Ground state of 12 particles with the Yukawa repulsion exp(−r)/r on an open cylinder

12 identical classical particles lie on the cylinder ρ = 1, 0 ≤ z ≤ 2 (ρ is the distance from the z axis). Each of the 66 pairs adds v = exp(−r)/r, with r the straight-line distance. Enclose the lowest energy E₀ over all configurations.

Bounds, including the cost of any other n, are rounded outwards (lower ones down, upper ones up). Gaps come from the printed bounds.

The tangent in r² at r = 2.09 gives v ≥ 0.15061 − 0.020933r² (rounded outwards). All points lie in a ball of squared radius 2, so Σ_pairs r² ≤ 288, and E₀ ≥ 3.91. A regular 12-gon at ρ = 1 has the distances 0.518, 1, 1.414, 1.732, 1.932, 2. Unrounded, they give v = 1.15, 0.368, 0.172, 0.102, 0.0750, 0.0677, so E₀ ≤ 22.9.

The best of 600 numerical descents (point group C2v), with its particles grouped by place on the meridian, and with distances and energies from the unrounded positions:
particles | ρ | z | azimuths φ (°) | nearest r | Σv within
5 | 1 | 0 | 0 66 146 214 294 | 1.09 to 1.11 | 1.7358
2 | 1 | 1 | 105 255 | 1.202 | 0.0750
5 | 1 | 2 | 0 66 146 214 294 | 1.09 to 1.11 | 1.7358
Pairs between rows add 1.3966 (1 with 2), 0.9928 (1 with 3), 1.3966 (2 with 3). The total, verified and rounded up, gives E₀ ≤ 7.333.

Let K(x, x′) = Σ_m K_m(s, s′) cos m(φ − φ′), s being the place on the meridian. If each K_m is a positive semidefinite form in a few functions of s, then Σ_ij K, with i = j included, is a sum of squares. Subtracting it and sharing the one-body terms among the pairs gives E₀ ≥ 66 min [v − 2K(x, x′) + W(x) + W(x′)] with W = −K(x, x)/11. With functions adapted to the trial configuration above, a semidefinite program picks K at sampled positions, and the minimum is then bounded rigorously on small cells that cover all positions. Its dual, the relaxed optimum, is a pair distribution that no configuration need have. The table gives its (uncertified) particle count and mean z in zones cut midway between the rows above. Gaps are relative to 12a|v′(a)| = 7.63, with a = 1.10 the median nearest distance.
functions for m = 0, 1, … | relaxed optimum | lower bound | gap | seconds
3 2 1 | 6 at ≈0, 0.01 at 0.99, 5.99 at 2 | 5.60 | 23% | 6.5
4 3 2 1 | 5.57 at 0.05, 0.88 at 1.02, 5.55 at 1.95 | 6.622 | 9.3% | 5.6
5 4 4 3 2 | 5 at ≈0, 2 at 1, 5 at 2 | 7.299 | 0.45% | 6.1
7 6 5 5 4 4 3 | 4.95 at ≈0, 2.11 at 1, 4.94 at 2 | 7.316 | 0.22% | 7.1
9 8 8 7 7 6 6 5 4 2 | 4.95 at ≈0, 2.11 at 1, 4.94 at 2 | 7.319 | 0.18% | 9.1

A harmonic costs nothing on a thin ring where its own sum vanishes. On the trial's first row of 5, the unrounded angles give Σ_ij cos m(φ − φ′) = 0.02, 0.18, 0.26, 0.38, 22.07, 0.59, 2.83, 0.91, 1.65 for m = 1 to 9. Of the best kernel's gap of 0.014 (with shares from unrounded values), 39% is the trial's Σ_ij K, led by m = 2 (15%), m = 1 (14%) and m = 7 (4%). Passing from sampled positions to whole cells loses 7%, and the rest is pairs above the minimum.

The number n of particles with 0.5 < z < 1.5 is 2 in the trial and 2.11 in the best kernel's relaxed optimum. Once n is fixed, pairs with two, one or no particles there can have separate minima. For n = 2 a new kernel gives 1 × 0.094924 + 20 × 0.111562 + 45 × 0.111009 ≥ 7.321. One more kernel is made for n = 0 to 1 together and one for n = 3 to 12 together (30 s in all), and each n takes the best bound from any kernel, the earlier ones included:
n | E, at least
0 | 7.455
1 | 7.370
2 | 7.321
3 | 7.404
4 | 7.555
5 to 12 | 7.708
Every ground state thus has n = 2, and any other n costs at least 0.037 more. In all, 7.321 ≤ E₀ ≤ 7.333, a gap of 0.16% against the tangent's 45%.